The dipole moment μ_z of nitrosyl chloride from density matrices under an energy cap

Nitrosyl chloride, ClNO, lies in the yz plane, with z pointing from N to O and Cl on the +y side. It has Cl–N = 2.00 Å, N–O = 1.14 Å and ∠ClNO = 114°. Ĥ is the Coulomb Hamiltonian of 10 electrons (22 more are frozen) in 8 orbitals: 11a′² 2a″² 3a″² 12a′² 13a′² of Hartree–Fock (RHF) in cc-pVDZ, and the 3 virtual combinations closest to the STO-3G space. Its rounded integrals define a finite-basis problem, not the continuum one. Energies are in mEh, with totals counted from E(RHF) = −588.713 Eh. The Fock levels are 11a′ −766 (50% on N), 2a″ −729 (58% on O), 3a″ −451, 12a′ −451, 13a′ −426 (57% on Cl), 4a″ 85 (59% on N), 14a′ 109 (53% on N) and 15a′ 775 (54% on N). Percentages are uncertified weights of orbitals on atoms and, below, of vectors in excitations i → a of the RHF determinant (only the largest are listed).

ψ is the lowest of 606 ¹A′ states (in Cs), and A is the dipole moment μ_z, Σqz over all charges q, about the centre of nuclear charge (in D). Operators are projected on these states. Enclose ⟨A⟩ in ψ by semidefinite programs over the 583 elements of the one- and two-electron density matrices, given the electron number N, the spin S and an upper bound U on the energy. Bounds are rounded outwards. Widths are taken from the printed bounds; other table entries, intermediate steps and diagnostics use unrounded values.

The one-electron matrix of A has the rounded eigenvalues −6.12, −4.69, −2.57, −0.76, −0.42, 3.01, 3.17, 3.21, and the frozen electrons add −0.45. Filling the unrounded ones from either end with 5 pairs gives A₋ = −29.6 ≤ A ≤ A₊ = 16. Shell by shell, RHF gives −0.453 (frozen electrons) − 2×1.670 (11a′) − 2×3.939 (2a″) + 2×2.923 (3a″) + 2×3.034 (12a′) + 2×0.442 (13a′) ≈ 1.13. Every state has ⟨O†O⟩ ≥ 0 for O ~ aa (D), a†a† (Q) and a†a (G), and ⟨O†O + OO†⟩ ≥ 0 for aaa (T1) and a†aa (T2). For O ~ a†a that keep its spin and spatial symmetry, the eigenstate ψ also obeys 13 Brillouin equations ⟨[Ĥ, O]⟩ = 0 (B) and, being the lowest, stability, ⟨[O†, [Ĥ, O]]⟩ ≥ 0 (St). So ⟨A⟩ lies between the extremes of A over all density matrices that pass these tests and have ⟨Ĥ⟩ ≤ U; no gap is needed. With U = −94.29, from full CI, verified dual solutions give these intervals, whose widths are in units of 0.187, the distance from RHF's 1.128 to the uncertified true 0.941:
conditions | largest block | seconds | energy ≥ | ⟨A⟩ | width
D and occupations ≤ 2 | 21 | 0.40 | −5477 | [−20.8, 16.0] | 200
DQ | 21 | 0.56 | −325 | [−7.1, 6.1] | 71
DQG | 34 | 1.9 | −99.9 | [−0.1, 1.9] | 11
DQG + B | 34 | 1.7 | −99.9 | [0.56, 1.22] | 3.5
DQG + T1 + T2 | 260 | 87 | −94.54 | [0.75, 1.13] | 2.0
DQG + T1 + T2 + B | 260 | 77 | −94.54 | [0.87, 1.01] | 0.75

B removes 67% of the DQG width. It cannot raise the energy bound, since the relaxed set is closed under orbital rotations. T1 and T2 take the distance from that bound to U from 5.61 to 0.25, for which a square-root law predicts a width of 2×√(0.25/5.61) ≈ 0.42; it is 0.38. Keeping occupations between 0 and 2, DQG + B gives [0.44, 1.34] without D, [−0.1, 1.5] without Q and [−6.0, 3.9] without G.

On states of this N and S, with the squares O†O sorted by O's spin, the DQG certificates read, with rounded multipliers, A + 0.1 ⪰ 0.0820(U − Ĥ) + squares, whose mean in ψ includes 73% from singlet G, 9.0% from singlet Q and 8.2% from triplet G; and 1.9 − A ⪰ 0.0834(U − Ĥ) + squares, whose mean in ψ includes 71% from singlet G, 9.1% from triplet G and 7.7% from singlet Q. DQG's extreme one-electron density matrices (uncertified) differ most in:
element | of A | at the minimum | in ψ | at the maximum
13a′–14a′ | 2.52 | −0.107 | −0.029 | 0.060
2a″–4a″ | 2.48 | −0.016 | 0.032 | 0.082
3a″–4a″ | 1.04 | −0.088 | −0.033 | −0.002
14a′ | −0.11 | 0.116 | 0.091 | 0.080
The minimum has |⟨[Ĥ, O]⟩| = 110 for the rotation of 13a′ into 14a′, and a violated doublet T2 condition, led by a†(14a′) a(14a′) a(13a′). The maximum has |⟨[Ĥ, O]⟩| = 110 for the rotation of 13a′ into 14a′, and a violated doublet T2 condition, led by a†(14a′) a(14a′) a(13a′).

Looser caps give these intervals, beside the extremes over genuine states under the same cap:
cap U | all ¹A′ states (uncertified) | DQG | DQG + B | DQG + B + St
none | – | [−29.6, 16.0] | [−29.2, 10.9] | [−13.9, 6.2]
0 (RHF) | [−2.8, 4.7] | [−3.0, 4.9] | [−1.1, 2.3] | [−1.1, 2.3]
−88.3 (CISD) | [−0.002, 1.9] | [−0.5, 2.3] | [0.39, 1.36] | [0.39, 1.36]
−94.29 (full CI) | [0.917, 0.965] | [−0.1, 1.9] | [0.56, 1.22] | [0.56, 1.22]

Under the RHF and CISD caps, DQG + B gives a narrower interval than perfect knowledge of which density matrices belong to states would. With no cap, B and St leave 44% of DQG's interval, and B alone 88%. The RHF value, 1.128, is first excluded by DQG + T1 + T2 + B, and that proves that correlation in this space lowers ⟨A⟩ by 0.11 to 0.26 D. ⟨A⟩ is positive, as DQG + B is the first to prove.